Planar squeezing of a spin 25: bounds from sums of squares

How closely can a spin have both S_x = 26 and S_y = 0? The mean of (S_x − 26)² + 4 S_y² is that of H + 676. On the 51 states of S = 25, with [S_x, S_y] = iS_z,
H = S_x² + 4 S_y² − 52 S_x.
Bound the lowest eigenvalue E.

Bounds are rounded outwards (lower ones down, upper ones up). Gaps and percentages come from the printed numbers, unless stated otherwise.

A coherent state along the unit vector n has ⟨S_x²⟩ = 612.5 n_x² + 12.5, so ⟨H⟩ = 612.5 n_x² + 2450 n_y² − 1300 n_x + 62.5. At n = (1, 0, 0), E ≤ −625.0. At the unrounded minimum the curvatures of ⟨H⟩/S are 3.000 and 199.0, so harmonic fluctuations would lower its −625.00 by (√199.0 − √3.000)²/4, to −663.28 (uncertified). With m the projection on the unrounded best n, the states m = 24 and 23 lie 101 and 200 above m = 25, and |⟨25|H|23⟩| ≈ 70.0. Mixing m ≥ 23 gives E ≤ −647.06, m ≥ 21 gives E ≤ −654.62, m ≥ 17 gives E ≤ −659.31 and m ≥ 9 gives E ≤ −660.23.

Berezin–Lieb. H is an integral over coherent-state projectors, which resolve the identity, of a function found by S_x → 26 n_x and S_x² → 26·26.5 n_x² − 13. So E is at least that function's minimum on the sphere. The function is 689 n_x² + 2756 n_y² − 1352 n_x − 65. Completing squares, E ≥ −65 − 676²/689 ≥ −728.3.

Real squares. No multiple of the Casimir S_x² + S_y² + S_z² = 650 is needed. Completing each square, E ≥ 0 − 26² ≥ −676.0. Equality would need the sharp values S_x = 26 and S_y = 0, against ΔS_y ΔS_z ≥ |⟨S_x⟩|/2 = 13.

Complex squares are positive too, and bring in the commutators:
A = 1.09 S_x − 25.7, A†A = 1.1881 S_x² − 56.026 S_x + 660.49,
B = 0.09 S_z − 0.6 iS_y, B†B = 0.36 S_y² + 0.0081 S_z² − 0.054 S_x.
With 0.09 times the Casimir,
H + 58.5 = 1.09 S_x² + 4.09 S_y² + 0.09 S_z² − 52 S_x = A†A/1.09 + B†B/0.09 + r S_y² − 25.7²/1.09,
where r = 4.09 − 0.6²/0.09 ≈ 0.090 > 0. So E ≥ −58.5 − 25.7²/1.09 ≥ −664.46.

Diagonalization gives E ≤ −660.2466, which is about 35.2 below the best coherent state's −625.00. Gaps are shares of that 35.2. The ground state's unrounded moments give ⟨A†A/1.09⟩ ≈ 3.2, ⟨B†B/0.09⟩ ≈ 0.78 and ⟨r S_y²⟩ ≈ 0.22. The harmonic estimate is too low by 8.6%. The best sums of squares of polynomials of degree d in the spin give these bounds, beside the (uncertified) moments of their dual solutions. Each row has its own certificate, which isn't printed, so d = 1 can beat the rounded squares above.
d | operators | E ≥ | gap | ⟨S_x²⟩ | ⟨S_y²⟩ | ⟨S_z²⟩ | ⟨S_x⟩ | time
1 | 4 | −664.2439 | 11% | 564.54 | 1.68 | 83.77 | 23.76 | 20 ms
2 | 9 | −660.2564 | 0.028% | 586.50 | 2.45 | 61.05 | 24.16 | 60 ms
3 | 16 | −660.2467 | 0.00028% | 586.64 | 2.45 | 60.91 | 24.17 | 0.2 s
exact | – | −660.2467 | – | 586.64 | 2.45 | 60.91 | 24.17 | –

For other spins, with the linear terms multiplied by S/25, the energy, that scale and each method's gap are below. The row S = 25 uses the figures above, and the others unrounded ones.
S | E ≤ | scale | Berezin–Lieb | real squares | d = 1 | d = 2
6 | −33.9 | 7.09 | 281% | 70% | 29% | 0.040%
25/2 | −160.1 | 16.4 | 223% | 54% | 18% | 0.033%
25 | −660.2 | 35.2 | 193% | 45% | 11% | 0.028%
50 | −2674.2 | 74.3 | 176% | 37% | 7.3% | 0.020%
100 | −10754.1 | 154 | 166% | 32% | 4.5% | 0.012%